The order of the levels of a Woods–Saxon model of the neutrons in ²⁴O

In the continuum in three dimensions, H = −21∇² + V(r), in MeV and fm, with V(r) = −40/(1 + e^(1.5(r − 3.7))). The spin–orbit term −0.7(ℓ·s)V′/r is added. The parameters are round model values. A level's label starts with its number of radial nodes plus one. In what order do the bound levels come, as 16 spin-½ particles fill them, and how short a proof does each step have?

Bounds are rounded outwards (lower ones down, upper ones up), and each staircase's heights away from the curve that it bounds, sometimes with an extra margin. Gaps between levels come from the printed numbers.

At a fixed energy ε, the reduced radial function obeys w″ = Qw, with Q = ℓ(ℓ + 1)/r² + (U − ε)/21 and U the whole potential. By Sturm's theorem its zeros count the sector's levels below ε, and raising Q can only remove zeros. So a staircase above Q can prove that one level is below ε, and a staircase below Q that the next is above. The table lists consecutive levels from a validated integration, with the running number of states. It then gives the gap to the next level, between the middles of their intervals and relative to the lower one's binding energy, a separating ε, and the fewest steps found for the two staircases, with at most 60 each and round radii.

level | E between | states | gap | ε | steps
1s1/2 | −25.52 and −25.51 | 2 | 40% | −22 | 5 + 2
1p3/2 | −15.40 and −15.39 | 6 | 20% | −14 | 23 + 14
1p1/2 | −12.32 and −12.31 | 8 | 57% | −9 | 10 + 5
1d5/2 | −5.235 and −5.234 | 14 | 38% | −4.2 | 27 + 21
2s1/2 | −3.264 and −3.263 | 16 | 92% | −2 | 13 + 11
1d3/2 | −0.2639 and −0.2638 | 20 | – | – | –
In this model the 16 particles close the 2s1/2 shell, at least 2.99 below 1d3/2.

Three of these pairs of staircases are written out below. On a step of height ±k², let a be k times its length. Then y = w′/w becomes k(y + k tanh a)/(k + y tanh a) for +k², and k(y − k tan a)/(k + y tan a) for −k². w starts at zero, and the last step adds a zero if it's entered with y < −k. A wall is an infinitely high step, which starts w at zero or ends the count. Each row gives the radius where a step ends, its height (proved in interval arithmetic), a, the new y and the zeros so far. The proof itself uses unrounded a and y.

For 1p3/2 < −14, ℓ = 1 and ℓ·s = 1/2, and a staircase above Q must give at least one zero:
r | height | a | y | zeros
0.285 | wall | – | ∞ | 0
0.52 | 23.376 | 1.136 | 5.946 | 0
0.72 | 6.159 | 0.4963 | 3.374 | 0
0.91 | 2.626 | 0.3079 | 2.379 | 0
1.1 | 1.19 | 0.2073 | 1.800 | 0
1.25 | 0.435 | 0.09893 | 1.469 | 0
1.4 | 0.07 | 0.03969 | 1.213 | 0
1.55 | −0.18 | 0.06364 | 1.003 | 0
1.75 | −0.356 | 0.1193 | 0.7752 | 0
1.95 | −0.515 | 0.1435 | 0.5808 | 0
2.15 | −0.615 | 0.1568 | 0.4089 | 0
2.7 | −0.671 | 0.4505 | 0.01022 | 0
2.9 | −0.62 | 0.1575 | −0.1146 | 0
3.1 | −0.545 | 0.1476 | −0.2297 | 0
3.3 | −0.448 | 0.1339 | −0.3353 | 0
3.5 | −0.334 | 0.1156 | −0.4315 | 0
3.7 | −0.207 | 0.09099 | −0.5178 | 0
3.9 | −0.075 | 0.05477 | −0.5944 | 0
4.1 | 0.055 | 0.04690 | −0.6621 | 0
4.3 | 0.177 | 0.08414 | −0.7222 | 0
4.6 | 0.334 | 0.1734 | −0.7931 | 0
5.2 | 0.543 | 0.4421 | −0.8809 | 0
∞ | 0.696 | – | k ≈ 0.8343 | 1

For 1p1/2 > −14, ℓ = 1 and ℓ·s = −1, and a staircase below Q must give no zeros:
r | height | a | y | zeros
0.61 | 4.186 | 1.248 | 2.413 | 0
0.92 | 1.186 | 0.3376 | 1.608 | 0
1.2 | 0.231 | 0.1346 | 1.155 | 0
1.45 | −0.18 | 0.1061 | 0.8607 | 0
1.75 | −0.433 | 0.1974 | 0.5779 | 0
2.75 | −0.568 | 0.7537 | −0.07525 | 0
3 | −0.491 | 0.1752 | −0.2031 | 0
3.2 | −0.395 | 0.1257 | −0.2946 | 0
3.4 | −0.296 | 0.1088 | −0.3763 | 0
3.7 | −0.184 | 0.1287 | −0.4871 | 0
4 | −0.005 | 0.02121 | −0.5722 | 0
4.4 | 0.168 | 0.1640 | −0.6539 | 0
5 | 0.363 | 0.3615 | −0.7135 | 0
∞ | 0.553 | – | k ≈ 0.7436 | 0

For 1p1/2 < −9, ℓ = 1 and ℓ·s = −1, and a staircase above Q must give at least one zero:
r | height | a | y | zeros
0.45 | wall | – | ∞ | 0
0.82 | 8.449 | 1.075 | 3.672 | 0
1.15 | 1.555 | 0.4115 | 1.936 | 0
1.45 | 0.114 | 0.1013 | 1.248 | 0
1.8 | −0.417 | 0.2260 | 0.7612 | 0
2.85 | −0.694 | 0.8747 | −0.1126 | 0
3.3 | −0.478 | 0.3111 | −0.3535 | 0
3.7 | −0.242 | 0.1968 | −0.5270 | 0
4.3 | 0.082 | 0.1718 | −0.6964 | 0
∞ | 0.459 | – | k ≈ 0.6775 | 1

For 1d5/2 > −9, ℓ = 2 and ℓ·s = 1, and a staircase below Q must give no zeros:
r | height | a | y | zeros
1.45 | 1.396 | 1.713 | 1.261 | 0
2.05 | 0.029 | 0.1022 | 0.7288 | 0
3.9 | −0.446 | 1.235 | −0.2875 | 0
4.7 | −0.113 | 0.2689 | −0.4973 | 0
∞ | 0.289 | – | k ≈ 0.5376 | 0

For 2s1/2 < −2, ℓ = 0 and ℓ·s = 0, and a staircase above Q must give at least two zeros:
r | height | a | y | zeros
1.4 | −1.75 | 1.852 | −0.3822 | 0
2.1 | −1.65 | 0.8992 | −3.193 | 0
3.2 | −1.19 | 1.200 | 0.9189 | 1
3.5 | −0.99 | 0.2985 | 0.4772 | 1
3.7 | −0.85 | 0.1844 | 0.2783 | 1
3.9 | −0.71 | 0.1685 | 0.1278 | 1
4.1 | −0.57 | 0.1510 | 0.01259 | 1
4.3 | −0.45 | 0.1342 | −0.07776 | 1
4.5 | −0.34 | 0.1166 | −0.1484 | 1
4.8 | −0.21 | 0.1375 | −0.2217 | 1
5.2 | −0.08 | 0.1131 | −0.2787 | 1
5.9 | 0.03 | 0.1212 | −0.3199 | 1
∞ | 0.1 | – | k ≈ 0.3162 | 2

For 1d3/2 > −2, ℓ = 2 and ℓ·s = −3/2, and a staircase below Q must give no zeros:
r | height | a | y | zeros
1.1 | 3.239 | 1.980 | 1.870 | 0
1.5 | 0.993 | 0.3986 | 1.314 | 0
1.85 | 0.144 | 0.1328 | 0.9359 | 0
2.2 | −0.271 | 0.1822 | 0.6310 | 0
3.3 | −0.478 | 0.7605 | −0.01434 | 0
3.6 | −0.376 | 0.1840 | −0.1290 | 0
3.9 | −0.259 | 0.1527 | −0.2157 | 0
4.3 | −0.133 | 0.1459 | −0.2949 | 0
4.7 | 0.012 | 0.04382 | −0.3289 | 0
17.5 | 0.114 | 4.322 | 0.3287 | 0
∞ | 0.095 | – | k ≈ 0.3082 | 0